Replacing the long-range repulsion in a 12-dot piece of the triangular lattice by a short-range lower bound

The dots, with one orbital each, lie on a triangular grid:

   1   2
 3   4   5   6
   7   8   9  10  11
                12

The 21 nearest-neighbour bonds are 1–2, 3–4–5–6, 7–8–9–10–11–12, 1–3, 1–4, 2–4, 2–5, 3–7, 4–7, 4–8, 5–8, 5–9, 6–9, 6–10 and 10–12. The Hamiltonian is H = −t Σ hᵢⱼ + U Σ nᵢ↑nᵢ↓ + Σ Vᵢⱼnᵢnⱼ, where hᵢⱼ = Σσ (c†ᵢσ cⱼσ + h.c.) hops along a bond. Here t = 1 and U = 20, so energies are in units of t. The last sum has each pair of dots once. At r spacings apart, Vᵢⱼ is 4/r rounded to 0.01.

E₀ is the lowest energy of this finite extended Hubbard model with three electrons. How much of the repulsion can a short-range model keep, while staying below it as an operator?

Bounds are rounded outwards (lower ones down, upper ones up), and the uniform repulsion W is rounded down. Errors come from the printed numbers.

Up to one-body terms the repulsion is ½Σᵢⱼ Vᵢⱼnᵢnⱼ, with Vᵢᵢ = U. Some of its rows are:
dot 1: 20.00, 4.00, 4.00, 4.00, 2.31, 1.51, 2.31, 2.00, 1.51, 1.15, 0.92, 0.92
dot 2: 4.00, 20.00, 2.31, 4.00, 4.00, 2.31, 2.00, 2.31, 2.00, 1.51, 1.15, 1.11
dot 3: 4.00, 2.31, 20.00, 4.00, 2.00, 1.33, 4.00, 2.31, 1.51, 1.11, 0.87, 0.92
dot 4: 4.00, 4.00, 4.00, 20.00, 4.00, 2.00, 4.00, 4.00, 2.31, 1.51, 1.11, 1.15
dot 5: 2.31, 4.00, 2.00, 4.00, 20.00, 4.00, 2.31, 4.00, 4.00, 2.31, 1.51, 1.51
dot 6: 1.51, 2.31, 1.33, 2.00, 4.00, 20.00, 1.51, 2.31, 4.00, 4.00, 2.31, 2.00

Put xᵢ = nᵢ − ρᵢ, with ρ = (0.26, 0.2, 0.28, 0.3, 0.27, 0.11, 0.22, 0.23, 0.16, 0.25, 0.37, 0.35) rounded from the density of H's numerical ground state, so that Σxᵢ = 0; all eigenvalues below are on such neutral vectors. If V − W is positive semidefinite on them, dropping ½x·(V − W)x can only lower the energy. This is Onsager's argument, and it leaves the repulsion W and a one-body potential. The simpler model's ground state, tried in the full H, also gives an upper bound. A uniform on-site W can be as large as V's least eigenvalue, 14.447, whose charge pattern is (0.29, −0.25, −0.11, −0.33, 0.61, −0.31, 0.22, −0.10, −0.24, 0.37, −0.07, −0.09). With W = 14.44, the dropped term's mean in H's numerical ground state is spread over V's eigenvectors as follows.

eigenvalue v | ⟨x²⟩ along it | ½(v − 14.44)⟨x²⟩
14.447 | 0.2379 | 0.001
14.559 | 0.2303 | 0.014
15.191 | 0.2127 | 0.080
15.257 | 0.2463 | 0.101
15.612 | 0.2508 | 0.147
15.902 | 0.3282 | 0.240
16.452 | 0.2183 | 0.220
17.596 | 0.1853 | 0.292
19.878 | 0.1566 | 0.426
21.358 | 0.1033 | 0.357
27.111 | 0.0422 | 0.267

A small semidefinite program then chooses, for each of two ranges, a W that is positive semidefinite on neutral vectors and makes that mean nearly least, and V − W ⪰ 0 is checked exactly after rounding. The table has each entry where some W isn't 0.

dot or pair | V | W on-site | W up to one bond
1 | 20.00 | 14.56 | 17.36
2 | 20.00 | 15.03 | 17.51
3 | 20.00 | 14.68 | 17.15
4 | 20.00 | 14.79 | 17.27
5 | 20.00 | 13.85 | 16.63
6 | 20.00 | 14.60 | 15.89
7 | 20.00 | 14.73 | 17.67
8 | 20.00 | 14.08 | 17.26
9 | 20.00 | 14.41 | 16.17
10 | 20.00 | 14.47 | 17.01
11 | 20.00 | 15.84 | 18.26
12 | 20.00 | 15.89 | 18.08
1–2 | 4.00 | 0 | 1.80
1–3 | 4.00 | 0 | 1.56
1–4 | 4.00 | 0 | 1.59
2–4 | 4.00 | 0 | 1.62
2–5 | 4.00 | 0 | 1.60
3–4 | 4.00 | 0 | 1.52
3–7 | 4.00 | 0 | 1.73
4–5 | 4.00 | 0 | 1.34
4–7 | 4.00 | 0 | 1.56
4–8 | 4.00 | 0 | 1.47
5–6 | 4.00 | 0 | 1.05
5–8 | 4.00 | 0 | 1.36
5–9 | 4.00 | 0 | 1.02
6–9 | 4.00 | 0 | 0.89
6–10 | 4.00 | 0 | 1.01
7–8 | 4.00 | 0 | 1.82
8–9 | 4.00 | 0 | 1.24
9–10 | 4.00 | 0 | 1.07
10–11 | 4.00 | 0 | 1.86
10–12 | 4.00 | 0 | 1.79
11–12 | 4.00 | 0 | 2.35

Each interacting model's energy is certified by Cholesky factorization in every spin sector, in about 0.08 s. The best determinant found gives −2.748, which is 0.667 above the last row's upper bound. Errors are measured from that bound, as shares of this correlation energy.

W | largest eigenvalue of V − W | dropped term's mean in H's state | Σ⟨nᵢ↑nᵢ↓⟩ in the simpler model | E₀ ≥ | E₀ ≤ | lower bound's error
none (Hartree) | 27.11 | 18.114 | 0.31 | −24.427 | 3.690 | 3150%
uniform on-site | 12.67 | 2.145 | 0.02 | −5.742 | −3.151 | 349%
on-site | 12.14 | 1.750 | 0.02 | −5.368 | −3.100 | 293%
up to one bond | 5.42 | 0.469 | 0.01 | −3.912 | −3.383 | 75%
all of V | 0.00 | 0.000 | 0.01 | −3.416 | −3.415 | –

Cutting V off in the fluctuations x, while keeping the one-body potential, isn't safe. Taking U alone or U and the bonds' Vᵢⱼ as W leaves least eigenvalues of −5.55 and −6.25 in V − W, and gives energies of about 0.466 and −3.108, both above E₀.